One electron on the bare nuclei of C₃H₇NO₃ (SMILES COC(C)[N+](=O)[O-])

The 14 nuclei of C₃H₇NO₃ are fixed by this idealized Z-matrix, in bohr and degrees:
C1
O2 C1 2.7
C3 O2 2.7 C1 113
C4 C3 2.85 O2 109 C1 170
N5 C3 2.9 O2 110 C1 −75
O6 N5 2.35 C3 116 O2 120
O7 N5 2.35 C3 118 O2 −60
H8 C1 2.05 O2 111 C3 −60
H9 C1 2.05 O2 111 C3 65
H10 C1 2.05 O2 108 C3 −175
H11 C3 2.05 O2 111 C1 45
H12 C4 2.05 C3 110 O2 −60
H13 C4 2.05 C3 112 O2 55
H14 C4 2.05 C3 112 O2 175
One nonrelativistic electron in ℝ³ has H = −½Δ − Σ Zᵢ/rᵢ in atomic units. We enclose the deepest levels of this ion, C₃H₇NO₃⁵⁵⁺.

Bounds are rounded outwards (lower ones down, upper ones up). Percentages come from the printed numbers.

Near a nucleus Z, the other 13 attract by Φ + U₁ + U₂ + …, where the multipole Uₗ has the angular mean square (Mₗrˡ)²/(2l+1), so M₁ is the field. Its 1s level should be near e = −Z²/2 − Φ. Distances are shown rounded, but all sums use them unrounded.
O2: Φ = 2×6/2.7 + 6/4.52 + 7/4.59 + 8/6.31 + 8/5.45 + 3×1/3.93 + 1/3.86 + 1/4.99 + 1/4.98 + 1/6.33 ≈ 11.613, so e ≈ −43.613. The fields, 0.82 from C1, 0.82 from C3, 0.33 from N5, 0.29 from C4 and 9 more, combine to M₁ = 1.64; M₂ = 0.461 and M₃ = 0.197.
N5: Φ = 6/5.71 + 8/4.59 + 6/2.9 + 6/4.57 + 2×8/2.35 + 1/6.61 + 1/5.19 + 1/7.51 + 1/4.05 + 1/6.40 + 1/5.08 + 1/4.99 ≈ 14.262, so e ≈ −38.762. The fields, 1.4 from O6, 1.4 from O7, 0.71 from C3, 0.38 from O2 and 9 more, combine to M₁ = 0.332; M₂ = 0.811 and M₃ = 0.497.
O6: Φ = 6/6.68 + 8/6.31 + 6/4.46 + 6/6.34 + 7/2.35 + 8/4.19 + 1/7.10 + 1/5.79 + 1/8.64 + 1/4.58 + 1/8.07 + 1/7.22 + 1/6.26 ≈ 10.415, so e ≈ −42.415. The fields, 1.3 from N5, 0.46 from O7, 0.30 from C3, 0.20 from O2 and 9 more, combine to M₁ = 2.40; M₂ = 0.679 and M₃ = 0.242.
O7: Φ = 6/6.85 + 8/5.45 + 6/4.51 + 6/5.32 + 7/2.35 + 8/4.19 + 1/8.22 + 1/6.18 + 1/8.27 + 1/6.15 + 1/7.23 + 1/4.88 + 1/5.82 ≈ 10.772, so e ≈ −42.772. The fields, 1.3 from N5, 0.46 from O6, 0.30 from C3, 0.27 from O2 and 9 more, combine to M₁ = 2.39; M₂ = 0.649 and M₃ = 0.236.

Cutting space into disjoint balls and their exterior, with Neumann conditions, lowers every level. For a nucleus alone in a ball of radius d, the slopes of hydrogen's regular s and p solutions at Zd give floors, in units of Z²: O (d = 0.7) has its first two levels above −0.503×64 and −0.181×64; N (d = 0.8) has its first two levels above −0.503×49 and −0.181×49; C (d = 0.7) has no level under −0.522×36; H (d = 0.6) has no level under −2.557. In C3's ball the others attract by at most Σ Z/(distance − 0.7) ≈ 6/3.80 + 8/2 + 6/2.15 + 7/2.2 + 8/3.76 + 8/3.81 + 1/4.32 + 1/4.40 + 1/5.54 + 1/1.35 + 1/3.34 + 2×1/3.39, which rounds up to 18.1. The exterior's potential is harmonic, so it is lowest on some ball's surface. For each ball, here are that attraction, the floors under its first two levels, and the floor under the potential on its surface.
ball | others | first | second | surface
C1 | 13.5 | −32.3 | – | −22.1
O2 | 14.4 | −46.6 | −26.0 | −25.9
C3 | 18.1 | −36.9 | – | −26.7
C4 | 13.8 | −32.6 | – | −22.4
N5 | 19.7 | −44.4 | −28.6 | −28.5
O6 | 12.9 | −45.1 | −24.5 | −24.4
O7 | 13.3 | −45.5 | −24.9 | −24.8
H11 (the worst H) | 16.5 | −19.1 | – | −18.2
So at most 4 levels lie under ρ = −36.9, set by C3's first level, and the ground energy is at least −46.6, against −1568 for the united atom. The balls tried give no ρ a full hartree above the 1s levels of C, so those aren't enclosed.

With that count, Temple's lower bound lies about σ²/(−36.9 − e) under the energy of a trial function with variance σ². A plain 1s has σ² ≈ M₁²/Z² + 9M₂²/2Z⁴ + 45M₃²/Z⁶. The factor 1 + Σ Uₗ(1/(lZ²) + r/((l+1)Z)), over l ≤ L, cancels those multipoles and gains about 9M₁²/4Z⁴ + 15M₂²/2Z⁶ + 525M₃²/8Z⁸.
O2: σ² ≈ 1.64²/64 + 0.461²/910 + 0.197²/5825 ≈ 0.042, and with every remainder bounded it is at most 0.043, costing 0.043/6.71 = 0.0064. Polarizing gains 0.0015 + 6.1×10⁻⁶ + 1.5×10⁻⁷, and leaves σ² ≤ 0.00028, 2.6×10⁻⁵, 1.7×10⁻⁵ for L = 1, 2, 3.
N5: σ² ≈ 0.332²/49 + 0.811²/534 + 0.497²/2614 ≈ 0.0036, and with every remainder bounded it is at most 0.0037, costing 0.0037/1.86 = 0.0020. Polarizing gains 0.00010 + 4.2×10⁻⁵ + 2.8×10⁻⁶, and leaves σ² ≤ 0.0014, 0.00011, 5.7×10⁻⁶ for L = 1, 2, 3.
O6: σ² ≈ 2.40²/64 + 0.679²/910 + 0.242²/5825 ≈ 0.091, and with every remainder bounded it is at most 0.091, costing 0.091/5.52 = 0.016. Polarizing gains 0.0032 + 1.3×10⁻⁵ + 2.3×10⁻⁷, and leaves σ² ≤ 0.00085, 9.6×10⁻⁵, 8.0×10⁻⁵ for L = 1, 2, 3.
O7: σ² ≈ 2.39²/64 + 0.649²/910 + 0.236²/5825 ≈ 0.090, and with every remainder bounded it is at most 0.090, costing 0.090/5.87 = 0.015. Polarizing gains 0.0031 + 1.2×10⁻⁵ + 2.2×10⁻⁷, and leaves σ² ≤ 0.00079, 9.3×10⁻⁵, 7.8×10⁻⁵ for L = 1, 2, 3.

Lehmann's method treats the 4 functions together: if (H−λ)(H−ρ) is negative on the span of m of them, m levels lie between λ and ρ. Terms between sites are bounded by Cauchy–Schwarz. This and Ritz's upper bounds take 0.5 s of interval arithmetic. The table has each level's enclosure without polarization, its widths before rounding as L grows, and the best enclosure.
level | near | L=0 | widths at L=1, 2, 3 | best | width/Φ
1 | O2 | [−43.6197, −43.6132] | 4×10⁻⁵, 3×10⁻⁶, 2×10⁻⁶ | [−43.614779, −43.614776] | 3×10⁻⁵%
2 | O7 | [−42.788, −42.772] | 0.0001, 1×10⁻⁵, 1×10⁻⁵ | [−42.77568, −42.77565] | 0.0003%
3 | O6 | [−42.432, −42.415] | 0.0002, 2×10⁻⁵, 1×10⁻⁵ | [−42.41869, −42.41866] | 0.0003%
4 | N5 | [−38.7638, −38.7618] | 0.0007, 6×10⁻⁵, 3×10⁻⁶ | [−38.761961, −38.761957] | 3×10⁻⁵%

The O levels spread over at least 1.19, from O2 up to O6. To more digits O6's e is in [−42.4154791, −42.4154790], so level 3 lies between 0.00318 and 0.00322 below it. The balls' −46.6 was 6.8% too low.